Ten strictly correlated electrons in a Gaussian dot

In the continuous plane, ten electrons have a density ρ ∝ exp(−r²). Pairs at distance d repel with w = 1/d. V is the least mean repulsion of any plan, a joint distribution of the 10 positions with density ρ.

Bounds on V are rounded outwards (lower ones down, upper ones up), and percentages come from the printed numbers unless stated otherwise.

A first bound uses only ∫r²ρ = 10·1 = 10. As Σ_{i<j} d² = 10Σ|r_i|² − |Σr_i|², the mean d² of the 45 pairs is at most (2/9)·10 ≈ 2.222, and since w is falling and convex in d², V is at least 45 times w at that d²: V ≥ 30.1.

Upper bounds. The mean number N(r) within r is 1, 2, … at r = 0.325, 0.472, 0.597, 0.715, 0.833, 0.957, 1.10, 1.27, 1.52. Cut ρ into 2000 thin annuli of equal weight, deal them into 200 equally likely configurations, optimize each one's angles and rotate it at random. Placing electrons at N(r) = t, 1 + t, 2 + t, … for 0 < t < 1 gives V ≤ 39.939, the zigzag t, 2 − t, 2 + t, 4 − t, 4 + t, … gives 39.803, and annealing the deal gives 39.755 (6 s).

Lower bounds. Suppose w ≥ g = u(r) + u(r′) + Σ_{l≤L} K_l(r, r′) cos lθ at all radii and mutual angles θ, where each kernel K_l is positive semidefinite. Summed over all pairs and self-pairs, its term is a sum of squared multipole moments, which average at least those of ρ (zero for l > 0). So V ≥ 9∫ρu + ½∬ρρK₀ − ½Σ∫ρK_l(r, r). A semidefinite program finds g in 18 radial splines, and interval arithmetic checks it everywhere, lowering it slightly where needed. Gaps to the best plan are relative to its repulsion:
L | unknowns | V ≥ | gap | time | g at r = r′ = 0.83
0 | 171 | 29.182 | 27% | 5 s | 0.602
1 | 342 | 36.518 | 8.1% | 7 s | 0.846 + 0.342 cos θ
2 | 513 | 38.804 | 2.4% | 7 s | 0.983 + 0.533 cos θ + 0.152 cos 2θ
3 | 684 | 39.539 | 0.54% | 7 s | 1.069 + 0.664 cos θ + 0.246 cos 2θ + 0.074 cos 3θ
4 | 855 | 39.708 | 0.12% | 8 s | 1.115 + 0.732 cos θ + 0.302 cos 2θ + 0.111 cos 3θ + 0.028 cos 4θ
6 | 1197 | 39.720 | 0.088% | 12 s | 1.131 + 0.757 cos θ + 0.322 cos 2θ + 0.127 cos 3θ + 0.040 cos 4θ + 0.007 cos 5θ
8 | 1539 | 39.722 | 0.083% | 16 s | 1.130 + 0.756 cos θ + 0.321 cos 2θ + 0.127 cos 3θ + 0.039 cos 4θ + 0.007 cos 5θ + 0.001 cos 8θ
Terms of g under 0.0005 in size are left out.

So 39.722 ≤ V ≤ 39.755. What follows is uncertified. In the best plan, multipole fluctuations account for 3% of the unrounded gap (l = 0), 14% (l = 1), 16% (l = 2), 6% (l = 3), 2% (l = 4) and 3% (l = 5). The rest is any other l, w − g on the plan's pairs, and discretization.

The bound's derivative approximates the Kantorovich potential v = δV/δρ; a trap −v would balance the repulsion. The last three columns are averages over the best plan, for an electron at r and for the count within r:
r | N(r) | ρ | v − v(2) | r² × outward force | distance to nearest neighbour | count's variance
0.14 | 0.19 | 3.1 | 7.72 | 0.03 | 0.62 | 0.16
0.25 | 0.61 | 3.0 | 7.46 | 0.17 | 0.62 | 0.24
0.41 | 1.55 | 2.7 | 6.86 | 0.73 | 0.61 | 0.26
0.54 | 2.53 | 2.4 | 6.24 | 1.49 | 0.63 | 0.35
0.66 | 3.53 | 2.1 | 5.58 | 2.45 | 0.64 | 0.25
0.77 | 4.47 | 1.8 | 4.94 | 3.56 | 0.66 | 0.59
0.89 | 5.47 | 1.4 | 4.24 | 4.59 | 0.70 | 0.41
1 | 6.32 | 1.2 | 3.62 | 5.44 | 0.73 | 0.30
1.2 | 7.63 | 0.75 | 2.61 | 6.66 | 0.84 | 0.44
1.4 | 8.59 | 0.45 | 1.76 | 7.69 | 0.93 | 0.25
1.7 | 9.44 | 0.18 | 0.756 | 8.43 | 1.1 | 0.25
2 | 9.82 | 0.058 | 0 | 8.83 | 1.3 | 0.15

How closely the rounded series for g follow w at r = r′ = 0.83:
θ | w | L = 1 | L = 2 | L = 4 | L = 8
15° | 4.615 | 1.176 | 1.629 | 2.176 | 2.249
30° | 2.328 | 1.142 | 1.521 | 1.886 | 1.919
45° | 1.574 | 1.088 | 1.360 | 1.526 | 1.532
60° | 1.205 | 1.017 | 1.174 | 1.205 | 1.204
75° | 0.990 | 0.935 | 0.989 | 0.978 | 0.984
90° | 0.852 | 0.846 | 0.831 | 0.841 | 0.849
105° | 0.759 | 0.757 | 0.713 | 0.756 | 0.758
120° | 0.696 | 0.675 | 0.641 | 0.695 | 0.695
150° | 0.624 | 0.550 | 0.597 | 0.618 | 0.622
180° | 0.602 | 0.504 | 0.602 | 0.602 | 0.601

Each program's dual is a relaxed pair distribution. In any plan 10 + 2⟨Σ_{i<j} cos lθ⟩ is a mean square, but these distributions need to keep it nonnegative only for l ≤ L:
l | L = 1 | L = 2 | L = 4 | L = 8 | plan
1 | 0.4 | 0.1 | 0.3 | 0.2 | 0.2
2 | −74 | 2.0 | 0.3 | 0.3 | 0.3
3 | 35 | −63 | 4 | 4 | 1.8
4 | 82 | 44 | 5 | 5 | 5
5 | −27 | 12 | −14 | 1.1 | 2.6
6 | −44 | 58 | 58 | 30 | 35

Some of the plan's configurations, as radii and angles from the outermost, with their repulsion before rounding:
1.5 at 0°, 1.4 at 136°, 1.2 at 282°, 1.2 at 211°, 0.74 at 37°, 0.74 at 96°, 0.62 at 327°, 0.59 at 167°, 0.52 at 248°, 0.10 at 58°: repulsion 39.9
1.7 at 0°, 1.4 at 147°, 1.2 at 283°, 1.1 at 217°, 0.83 at 42°, 0.77 at 101°, 0.65 at 334°, 0.54 at 169°, 0.45 at 257°, 0.18 at 54°: repulsion 39.9
1.7 at 0°, 1.4 at 159°, 1.1 at 289°, 1.0 at 225°, 0.90 at 49°, 0.82 at 108°, 0.64 at 344°, 0.53 at 174°, 0.39 at 264°, 0.23 at 66°: repulsion 39.9
1.8 at 0°, 1.4 at 169°, 1.1 at 294°, 0.97 at 232°, 0.94 at 54°, 0.88 at 114°, 0.63 at 351°, 0.53 at 176°, 0.35 at 271°, 0.27 at 74°: repulsion 39.8
2.1 at 0°, 1.3 at 174°, 1.1 at 295°, 1.0 at 58°, 0.90 at 234°, 0.86 at 117°, 0.70 at 355°, 0.45 at 178°, 0.35 at 283°, 0.31 at 66°: repulsion 39.5